Effective mass along ∇y from the ground state's density, in an orthorhombic lattice with space group Pcc2

In the infinite continuum, H = −∇² + (∇²√ρ)/√ρ has ground state √ρ, where

ρ = 1 − 0.15 C₁ − 0.15 C₂ − 0.15 C₃ − 0.5 C₄
C₁ = cos x
C₂ = cos y
C₃ = sin 2z
C₄ = sin x sin y cos z

The coordinates are the phases of the reciprocal basis vectors, in which ∇² = ∂x² + 1.5∂y² + 0.5∂z². For small k along ∇y the lowest band is φ|k|². Bound φ = m/m*, which is also a mean-field condensate's superfluid fraction at this density.

Bounds are rounded outwards (lower ones down, upper ones up). Percentages come from the printed numbers.

For periodic u, the state √ρ exp(iκ(y + u)) has energy κ²J, where J = ⟨ρ|∇(y + u)|²⟩ is a mean over the cell. The best u is exact to order κ², so φ = min J/1.5. Subdividing the cell proves 0.38 ≤ ρ ≤ 1.62, so φ ≥ 0.38. By Cauchy–Schwarz, any conserved current also gives a lower bound. A uniform one gives φ ≥ 1/⟨1/ρ⟩ ≥ 0.92, and straight streamlines (Leggett) the mean of each line's harmonic mean, φ ≥ 0.95. At fixed y, ρ averages to 1 − 0.15 cos y, so the best u(y) gives the harmonic mean of that, φ ≤ 0.989.

Any u has a residual r = ∇·ρ∇(y + u), and correcting it would lower J by exactly ⟨r (−∇·ρ∇)⁻¹ r⟩. Replacing ρ there by its extremes puts the minimum between J − R/0.38 and J − R/1.62, where R = ⟨r (−∇²)⁻¹ r⟩. These 13 waves are needed, with −∇²f = tf:

wave | t | mean square
f₁ = sin y | 1.5 | 1/2
f₂ = sin x cos y cos z | 3 | 1/8
f₃ = sin x cos z | 1.5 | 1/4
f₄ = cos x sin y | 2.5 | 1/4
f₅ = sin x cos y sin z | 3 | 1/8
f₆ = sin y sin 2z | 3.5 | 1/4
f₇ = sin 2x cos y cos z | 6 | 1/8
f₈ = sin 2y | 6 | 1/2
f₉ = sin x cos y sin 3z | 7 | 1/8
f₁₀ = sin x cos 2y cos z | 7.5 | 1/8
f₁₁ = sin 2y cos 2z | 8 | 1/4
f₁₂ = cos 2x sin 2y | 10 | 1/4
f₁₃ = cos 2x sin 2y cos 2z | 12 | 1/8

∇y·∇C₁ = 0, ∇y·∇C₂ = −1.5 f₁, ∇y·∇C₃ = 0 and ∇y·∇C₄ = 1.5 f₂. So u = 0 has r = 0.225 f₁ − 0.75 f₂ and R = 0.225²×(1/2)/1.5 + 0.75²×(1/8)/3 ≈ 0.04031, giving 0.929 ≤ φ ≤ 0.984, which gains nothing from below. Next vary u in f₁ and f₂.

−∇·(C₁∇f₁) = (3/2) f₄
−∇·(C₂∇f₁) = (3/2) f₈
−∇·(C₃∇f₁) = (3/2) f₆
−∇·(C₄∇f₁) = −(3/2) f₁₀
−∇·(C₁∇f₂) = 2 f₇
−∇·(C₂∇f₂) = (3/4) f₃ + (9/4) f₁₀
−∇·(C₃∇f₂) = f₅ + 2 f₉
−∇·(C₄∇f₂) = (3/8) f₈ + (1/2) f₁₁ − (5/8) f₁₂ − (3/4) f₁₃

With coefficients c₁ and c₂, J = 1.5 − 0.225 c₁ + 0.1875 c₂ + 0.75 c₁² + 0.375 c₂². Near its minimum, u = 0.15 f₁ − 0.25 f₂ has J ≈ 1.45969 and
r = −0.028125 f₃ + 0.03375 f₄ − 0.0375 f₅ + 0.03375 f₆ − 0.075 f₇ − 0.013125 f₈ − 0.075 f₉ − 0.196875 f₁₀ − 0.0625 f₁₁ + 0.078125 f₁₂ + 0.09375 f₁₃.
Then R ≈ 0.00163 (its largest parts being 40% from f₁₀, 9.4% from f₁₂ and 8.1% from f₃), so 0.9702 ≤ φ ≤ 0.9725. The best u has the symmetry of ∇y·∇ρ, and all such waves up to a cutoff give:

symmetrized waves in u | J/1.5 ≤ | φ ≥ | φ ≤ | width/(1 − φ) | time
6 with t ≤ 3 | 0.9730 | 0.9705 | 0.9724 | 6.8% | 1 ms
15 with t ≤ 5.5 | 0.9729 | 0.9706 | 0.9724 | 6.4% | 1 ms
35 with t ≤ 9.5 | 0.97216 | 0.97158 | 0.97203 | 1.6% | 1 ms
82 with t ≤ 16.5 | 0.971932 | 0.971878 | 0.971919 | 0.15% | 2 ms
186 with t ≤ 28.5 | 0.9719084 | 0.9719057 | 0.9719078 | 0.0075% | 5 ms
421 with t ≤ 49.5 | 0.97190715 | 0.97190707 | 0.97190713 | 0.00021% | 16 ms

So 1.02890489 ≤ m*/m ≤ 1.02890496. Second order in ρ − 1 gives 1 − 0.04031/1.5, which is provably too high, by about 4.3% of 1 − φ. Along ∇x, φ lies in [0.9774, 0.9775], so that direction is lighter. Along ∇z, φ lies in [0.9828, 0.9829], so that direction is lighter.

Changing the modulation gives:

ρ | second order | certified φ
1 − 0.075 C₁ − 0.075 C₂ − 0.075 C₃ − 0.25 C₄ | 0.9933 | [0.9932, 0.9933]
1 − 0.15 C₂ − 0.15 C₃ − 0.5 C₄ | 0.9731 | [0.9720, 0.9721]
1 − 0.15 C₁ − 0.15 C₃ − 0.5 C₄ | 0.9844 | [0.9837, 0.9838]
1 − 0.15 C₁ − 0.15 C₂ − 0.5 C₄ | 0.9731 | [0.9721, 0.9722]
1 − 0.15 C₁ − 0.15 C₂ − 0.15 C₃ | 0.9888 | [0.9885, 0.9886]